16 strictly correlated electrons in a Gaussian cloud with an exponential core

In continuous three-dimensional space, 16 electrons have a density ρ that is the sum of a part ∝ exp(−2r), holding 6, and a part ∝ exp(−r²/4), holding 10. Pairs at distance d repel with w = 1/d. V is the least mean repulsion of any plan, a joint distribution of the 16 positions with density ρ.

Bounds on V are rounded outwards (lower ones down, upper ones up), and percentages come from the printed numbers unless stated otherwise.

A first bound uses only ∫r²ρ = 6·3 + 10·6 = 78. As Σ_{i<j} d² = 16Σ|r_i|² − |Σr_i|², the mean d² of the 120 pairs is at most (2/15)·78 = 10.4, and since w is falling and convex in d², V is at least 120 times w at that d²: V ≥ 37.2.

Upper bounds. The mean number N(r) within r is 1, 2, … at r = 0.623, 0.855, 1.05, 1.22, 1.38, 1.54, 1.70, 1.86, 2.03, 2.20, 2.39, 2.60, 2.85, 3.17, 3.64. Cut ρ into 1600 thin shells of equal weight, deal them into 100 equally likely configurations, optimize each one's angles and rotate it at random. Placing electrons at N(r) = t, 1 + t, 2 + t, … for 0 < t < 1 gives V ≤ 47.475, the zigzag t, 2 − t, 2 + t, 4 − t, 4 + t, … gives 47.405, and annealing the deal gives 47.388 (8 s).

Lower bounds. Suppose w ≥ g = u(r) + u(r′) + Σ_{l≤L} K_l(r, r′) P_l(cos θ) at all radii and mutual angles θ, where each kernel K_l is positive semidefinite. Summed over all pairs and self-pairs, its term is a sum of squared multipole moments, which average at least those of ρ (zero for l > 0). So V ≥ 15∫ρu + ½∬ρρK₀ − ½Σ∫ρK_l(r, r). A semidefinite program finds g in 20 radial splines, and interval arithmetic checks it everywhere, lowering it slightly where needed. Gaps to the best plan are relative to its repulsion:
L | unknowns | V ≥ | gap | time | g at r = r′ = 1.9
0 | 210 | 34.832 | 26% | 5 s | 0.263
1 | 420 | 44.776 | 5.5% | 9 s | 0.371 + 0.162 cos θ
2 | 630 | 46.611 | 1.6% | 8 s | 0.404 + 0.209 cos θ + 0.068 P₂
3 | 840 | 47.259 | 0.27% | 11 s | 0.427 + 0.254 cos θ + 0.118 P₂ + 0.041 P₃
4 | 1050 | 47.330 | 0.12% | 14 s | 0.436 + 0.271 cos θ + 0.141 P₂ + 0.057 P₃ + 0.014 P₄
6 | 1470 | 47.331 | 0.12% | 19 s | 0.436 + 0.271 cos θ + 0.141 P₂ + 0.058 P₃ + 0.014 P₄
Terms of g under 0.0005 in size are left out.

So 47.331 ≤ V ≤ 47.388. What follows is uncertified. In the best plan, multipole fluctuations account for 2% of the unrounded gap (l = 1), 5% (l = 2), 6% (l = 3) and 9% (l = 4). The rest is any other l, w − g on the plan's pairs, and discretization.

The bound's derivative approximates the Kantorovich potential v = δV/δρ; a trap −v would balance the repulsion. The last three columns are averages over the best plan, for an electron at r and for the count within r:
r | N(r) | ρ | v − v(4.5) | r² × outward force | distance to nearest neighbour | count's variance
0.32 | 0.19 | 1.2 | 6.03 | 0.10 | 1.1 | 0.2
0.5 | 0.60 | 0.91 | 5.80 | 0.37 | 1.1 | 0.2
0.9 | 2.22 | 0.50 | 5.06 | 1.65 | 1.2 | 0.7
1.2 | 3.90 | 0.33 | 4.43 | 3.05 | 1.3 | 0.2
1.5 | 5.75 | 0.22 | 3.80 | 4.66 | 1.4 | 0.7
1.7 | 7.01 | 0.17 | 3.40 | 5.73 | 1.5 | 0.9
2 | 8.85 | 0.12 | 2.83 | 7.21 | 1.6 | 0.5
2.3 | 10.53 | 0.079 | 2.32 | 8.52 | 1.8 | 0.7
2.6 | 11.98 | 0.052 | 1.87 | 9.64 | 2.1 | 1.0
3.1 | 13.81 | 0.024 | 1.22 | 11.08 | 2.3 | 0.7
3.9 | 15.35 | 0.0058 | 0.442 | 12.58 | 3.0 | 0.2
4.5 | 15.79 | 0.0017 | 0 | 13.22 | 3.4 | 0.2

How closely the rounded series for g follow w at r = r′ = 1.9:
θ | w | L = 1 | L = 2 | L = 4 | L = 6
15° | 2.016 | 0.527 | 0.667 | 0.880 | 0.881
30° | 1.017 | 0.511 | 0.627 | 0.778 | 0.778
45° | 0.688 | 0.486 | 0.569 | 0.647 | 0.647
60° | 0.526 | 0.452 | 0.500 | 0.525 | 0.524
75° | 0.432 | 0.413 | 0.431 | 0.432 | 0.432
90° | 0.372 | 0.371 | 0.370 | 0.371 | 0.371
105° | 0.332 | 0.329 | 0.323 | 0.331 | 0.332
120° | 0.304 | 0.290 | 0.291 | 0.304 | 0.304
150° | 0.272 | 0.231 | 0.266 | 0.271 | 0.271
180° | 0.263 | 0.209 | 0.263 | 0.263 | 0.262

Each program's dual is a relaxed pair distribution. In any plan 16 + 2⟨Σ_{i<j} P_l(cos θ)⟩ is a mean square, but these distributions need to keep it nonnegative only for l ≤ L:
l | L = 1 | L = 2 | L = 4 | L = 6 | plan
1 | 0.02 | 0.1 | 0.2 | 0.2 | 0.2
2 | −98 | 1.3 | 0.4 | 0.4 | 0.4
3 | 36 | −90 | 4 | 4 | 5
4 | 96 | 100 | 6 | 6 | 3
5 | −10 | 4 | 12 | 11 | 10
6 | −41 | 71 | 56 | 61 | 42